A spin-5 Bose gas with collision energies 3, 9, 0, 9, 5, 5: bounds for all particle numbers

N bosons of spin f = 5 share one spatial mode, so each has 11 states. With n_F the number of pairs of total spin F = 0, 2, 4, 6, 8, 10,
H = 3 n₀ + 9 n₂ + 9 n₆ + 5 n₈ + 5 n₁₀.
Bound the ground-state energy E_N for every N, and the energy per pair e = lim 2E_N/N².

Bounds are rounded outwards (lower ones down, upper ones up), and the certificate's constant and x_F terms down. Gaps and percentages come from the printed numbers, and pair fractions are rounded to sum to 1.

The energy per pair is linear in the fractions x_F of pairs with each F, and any condensate bounds it from above. In one Zeeman state the x_F are squared Clebsch–Gordan coefficients, and the energies are about 5 for |5⟩, 5 for |4⟩, 6.318 for |3⟩, 4.495 for |2⟩, 5.599 for |1⟩ and 5.225 for |0⟩. The lowest has x = (0, 0, 35/143, 168/935, 252/1235, 120/323). Among all superpositions of two Zeeman states, the following have the two lowest interior minima. The state √p |4⟩ + √(1 − p) |−1⟩ has at most 5 p² + (1047/187) (1 − p)² + 5.8684 p(1 − p), which is at most 4.098 at p = 0.563. The state √p |3⟩ + √(1 − p) |1⟩ has at most (537/85) p² + (1047/187) (1 − p)² + 6.5272 p(1 − p), which is at most 4.587 at p = 0.433. Varying all 11 amplitudes gives e ≤ 4.095, with x ≈ (0, 0.03224, 0.23442, 0.03433, 0.43854, 0.26047).

For k = 1, …, 10, the rank-k multipole's square, N + 2 Σ R_k(F) n_F with the 6j symbol R_k(F) = 11{5 5 F; 5 5 k}, isn't negative. So G_k = Σ R_k(F) x_F ≥ −1/(N − 1), which tends to 0. Minimizing over the x_F under such conditions bounds e from below. Start from e ≥ 0 at x₄ = 1, and each time impose the violated one that gains most. Only the closest runners-up are named, and bounds come from the unrounded minima.
1. G₇ = (−6630 x₀ + 3366 x₂ − 2720 x₄ + 2439 x₆ + 1089 x₈ + 25 x₁₀)/6630 is −16/39 there. Imposing G₇ ≥ 0 gives e ≥ 3.570, at x₄ ≈ 0.286 and x₈ ≈ 0.714. In its place, G₁ (which was −0.67) would give 2.222 and G₄ (which was −0.46) would give 0.941.
2. G₃ = (−2730 x₀ − 1232 x₂ + 805 x₄ + 1036 x₆ − 924 x₈ + 900 x₁₀)/2730 is −0.157 there. Imposing G₃ ≥ 0 gives e ≥ 3.942, at x₄ ≈ 0.345, x₆ ≈ 0.167 and x₈ ≈ 0.488. In its place, G₂ (which was −0.27) would give 3.753, G₄ (which was −0.021) would give 3.651 and G₁ (which was −0.048) would give 3.646.
3. G₂ = (390 x₀ + 277 x₂ + 60 x₄ − 149 x₆ − 174 x₈ + 225 x₁₀)/390 is −0.228 there. Imposing G₂ ≥ 0 gives e ≥ 4.003, at x₂ ≈ 0.159, x₄ ≈ 0.424, x₆ ≈ 0.122 and x₈ ≈ 0.295. In its place, G₄ (which was −0.057) would give 3.989.
4. G₄ = (234 x₀ + 36 x₂ − 107 x₄ + 36 x₆ + 36 x₈ + 36 x₁₀)/234 is −0.105 there. Imposing G₄ ≥ 0 gives e ≥ 4.014, at x₂ ≈ 0.039, x₄ ≈ 0.252, x₆ ≈ 0.029, x₈ ≈ 0.437 and x₁₀ ≈ 0.243. In its place, G₁ (which was −0.40) would give 4.012.
All 10 now hold. As Σ x_F = 1,
3 x₀ + 9 x₂ + 9 x₆ + 5 x₈ + 5 x₁₀ ≥ 4.0138 + 11.43 G₇ + 2.304 G₃ + 0.2888 G₂ + 0.106 G₄ + 12.3254 x₀,
so for every N, 4.0138 N(N − 1) − 14.1288 N ≤ 2E_N ≤ 4.095 N(N − 1). This certificate is rounded. The unrounded one, which isn't printed, proves the stronger 4.014.

Unrounded, the best condensate has, for k ≤ 8, G₁ ≈ 0.11, G₂ ≈ 0.00046, G₃ ≈ 0.0050, G₄ ≈ 0.011, G₅ ≈ 0.25, G₆ ≈ 0.18, G₇ ≈ 0.0058, G₈ ≈ 0.055. With its energy rounded up to 4.095, the excess of 0.0812 over 4.0138 comes from the certificate's terms (multiplier times value in the unrounded state), led by 11.43·0.00584 for G₇ (82%) and 2.304·0.00504 for G₃ (14%). The other 4% is rounding and smaller terms.

Any q of the bosons have at least the q-particle ground energy, so that energy per pair also bounds e. It can be taken for the plain H, or after subtracting the best multiples of the G_k.
q | levels | e ≥, plain | e ≥, with G_k | gap | time
2 | 6 | 0.000 | 4.014 | 6.3% | 1 ms
3 | 18 | 2.058 | 4.014 | 6.3% | 80 ms
4 | 55 | 2.768 | 4.014 | 6.3% | 0.2 s
6 | 338 | 3.340 | 4.014 | 6.3% | 0.5 s
Gaps are shares of 355/66 − 4.095, the gain over the mean pair energy. So 4.014 ≤ e ≤ 4.095, with the lower bound from the unrounded certificate. With the energy capped at that upper bound, the linear program proves that the optimal condensate has x₀ ≤ 0.007 and a spin per boson, √(30 G₁), of 0.81 to 2.91.

At finite N, the bounds on E_N are:
N | ≥ (same certificate) | ≥ (linear program at this N) | ≤ (diagonalization) | ≤ (condensate)
5 | 4.8 | 16.8 | 31.5 | 41.0
6 | 17.8 | 31.2 | 50.2 | 61.5
8 | 55.8 | 71.2 | 100.4 | 114.7
9 | 80.9 | 96.7 | 131.7 | 147.5
12 | 180.1 | 195.3 | 249.7 | 270.3